Spin conditions in density-matrix bounds: HBN, (7e, 8o)

The model geometry is linear, with these bond lengths in Å: B–N 1.31; B–H 1.19. H is the Coulomb Hamiltonian of 7 electrons in the 8 natural orbitals of a ²B₁ CASSCF/cc-pVDZ solution, with 3 inner orbitals (3 a₁) kept full. This finite model is defined by its integrals in double precision, and its lower bounds say nothing about the continuum.

Orbitals (C2v labels; main atomic weights):
1 (a₁): σ(B–H); H 1s 40%, B 2s 38%
2 (a₁): σ(B–N); N 2p 56%, B 2p 29%
3 (b₂): π(B–N); N 2p 64%, B 2p 36%
4 (b₁): π(B–N); N 2p 72%, B 2p 27%
5 (b₂): π*(B–N); B 2p 61%, N 2p 35%
6 (a₁): σ*(B–N, B–H); B 2s 53%, H 1s 21%
7 (b₁): π*(B–N); B 2p 67%, N 2p 27%
8 (a₁): σ*(B–N, B–H); B 2p 42%, H 1s 31%, non-valence 11%

The determinant Φ with occupations |22210000⟩ and unpaired spins up lies at −79.6346 hartree. E is H's lowest doublet eigenvalue, in millihartree (mEh) from there, and −E will be called the correlation energy. How much does each way of imposing the spin tighten the lower bound, and can the bounds order the doublet and the quartet of this H?

Energy bounds are rounded outwards (lower ones down, upper ones up). The gaps and percentages that follow come from the printed numbers.

⟨H⟩ is linear in the one- and two-electron density matrices (the moments), so its minimum under conditions that every state obeys is a lower bound, here certified in interval arithmetic. The minimizing moments are called the optimum. With annihilators a, occupations n = a†a and their total N, ⟨B†B⟩ ≥ 0 for any linear combination B of monomials aa (D), a†a† (Q) or a†a (G). For aaa (T1) or a†aa (T2), the three-electron terms cancel in ⟨B†B + BB†⟩ ≥ 0. T2′ is ⟨B†B + CC†⟩ ≥ 0, where C is of type a†aa and B adds single annihilators to it.

Full CI (588 ²B₁ functions) gives a state Ψ with the leading weights |22210000⟩ 0.939, |22012000⟩ 0.017, |22101010⟩ 0.012, |21111100⟩ 0.0060, |21200110⟩ 0.0031, |11210101⟩ 0.0025 and occupations 1.979, 1.976, 1.938, 0.983, 0.061, 0.029, 0.020, 0.013. Another doublet lies only about 2.4 mEh higher, so an optimum may resemble a mixture of states more than Ψ. Ψ proves E ≤ −98.490 and is numerically exact, so a lower bound's gap to that is its own slack. The lowest quartet (⁴B₁, led by |22111000⟩ 0.961, |21101110⟩ 0.0045) is at most 183.509 and the lowest sextet (⁶A₁, led by |21111010⟩ 0.903, |12111010⟩ 0.035) is at most 651.1.

With only ⟨X(N − 7)⟩ = 0, for X = 1 or a†a, every spin is admitted. ⟨X(S_z − 1/2)⟩ = 0 admits every S ≥ 1/2. ⟨S²⟩ = 3/4 can also be put on spin-averaged moments. One can also fix ⟨S²⟩ together with any S_z of the doublet. In the top component, S_z = 1/2, which is Ψ's and has 4 ↑ and 3 ↓ electrons, ⟨S₋S₊⟩ = 3/4 − 1/2×3/2 = 0, so ⟨XS₊⟩ = 0 as well.

Lower bounds on E, with gaps over the correlation energy (– was not run):
imposed | moments | DQG | DQG+T1 | DQG+T1+T2′ | seconds | ⟨S²⟩ at DQG
no spin | 352 | −126.0 (28%) | −116.64 (18%) | −100.59 (2.1%) | 0.1/0.3/1.9 | 0.79
S², averaged | 352 | −126.0 (28%) | −116.17 (18%) | −100.179 (1.7%) | 0.1/0.3/1.8 | 0.75
S_z = 1/2 alone | 876 | −117.73 (20%) | −106.91 (8.5%) | – | 0.8/1.4 | 0.82
S², S_z = 1/2, S₊ | 876 | −116.10 (18%) | −106.29 (7.9%) | −98.982 (0.50%) | 0.6/1.2/10 | 0.75

The top component closes 36% of the averaged DQG gap.

With S_z = 1/2 alone, the DQG optimum breaks ⟨XS₊⟩ = 0 for X = a†₄↓a₄↑.
term of XS₊ | Ψ | that optimum
a†₁↑a†₄↓a₄↑a₁↓ | 0.000 | −0.002
a†₂↑a†₄↓a₄↑a₂↓ | 0.000 | −0.001
a†₃↑a†₄↓a₄↑a₃↓ | 0.000 | 0.019
n₄↓ − n₄↑n₄↓ | 0.001 | 0.026
a†₄↓a†₅↑a₅↓a₄↑ | 0.000 | 0.001
a†₄↓a†₆↑a₆↓a₄↑ | 0.000 | 0.001
a†₄↓a†₇↑a₇↓a₄↑ | 0.000 | −0.005
a†₄↓a†₈↑a₈↓a₄↑ | 0.000 | 0.000
sum | 0.001 (0 before rounding) | 0.039

Even in the top component, the DQG optimum violates T1, for example on orbitals 3 [π(B–N)] and 5 [π*(B–N)]. For B = a₅↑a₃↓a₃↑ (braces are anticommutators), {B†, B} = n₃↑n₃↓n₅↑ + (1−n₃↑)(1−n₃↓)(1−n₅↑) = 1 − n₃↑ − n₃↓ − n₅↑ + n₃↑n₃↓ + n₃↑n₅↑ + n₃↓n₅↑ has the mean 0.001 in Ψ, but −0.006 in that optimum. Alone, this inequality gains next to nothing.

There too, the DQG optimum violates T2, for example on orbitals 1 [σ(B–H)], 3, 4 [π(B–N)] and 5, 7 [π*(B–N)]. Take B₁ = a†₇↑a₃↑a₁↓ and B₂ = a†₄↑a₅↑a₁↓.
rounded mean of | Ψ | DQG
{B₁†, B₁} = n₁↓n₃↑(1−n₇↑) + (1−n₁↓)(1−n₃↑)n₇↑ = n₇↑ + n₁↓n₃↑ − n₁↓n₇↑ − n₃↑n₇↑ | 0.951 | 0.954
{B₂†, B₂} = n₁↓(1−n₄↑)n₅↑ + (1−n₁↓)n₄↑(1−n₅↑) | 0.015 | −0.002
{B₁†, B₂} = −[n₁↓ + (1−n₁↓)]a†₃↑a†₄↑a₇↑a₅↑ = −a†₃↑a†₄↑a₇↑a₅↑ | −0.063 | −0.066
The last column's −0.002 for B₂ is already impossible, and the cross term makes it worse. For B = B₁ + 9B₂, ⟨B†B + BB†⟩ = 0.954 − 81×0.002 − 18×0.066 = −0.396, against 1.032 in Ψ. Alone, this 2×2 block gives E ≥ −116.03, closing 0.4% of the gap.

With averaged moments, the DQG optimum violates T1, for example on orbitals 4 [π(B–N)] and 7 [π*(B–N)]. For B = a₇↑a₄↓a₄↑, {B†, B} = n₄↑n₄↓n₇↑ + (1−n₄↑)(1−n₄↓)(1−n₇↑) = 1 − n₄↑ − n₄↓ − n₇↑ + n₄↑n₄↓ + n₄↑n₇↑ + n₄↓n₇↑ has the mean 0.009 in the averaged Ψ, but −0.008 in that optimum.

The quartet is bounded with averaged moments and ⟨S²⟩ = 15/4. With the top component's bounds and the two trial energies, that encloses its height above the doublet.
conditions | quartet ≥ | at least | at most
DQG | 84.0 | 84.0 − (−98.490) = 182.490 | 183.509 − (−116.10) = 299.609
DQG+T1 | 125.1 | 125.1 − (−98.490) = 223.590 | 183.509 − (−106.29) = 289.799
DQG+T1+T2′ | 132.8 | 132.8 − (−98.490) = 231.290 | 183.509 − (−98.982) = 282.491
DQG proves that the doublet is the lower of the two in these orbitals, and the last rung pins the splitting to a width of 51.201, or 18% of the trial energies' difference.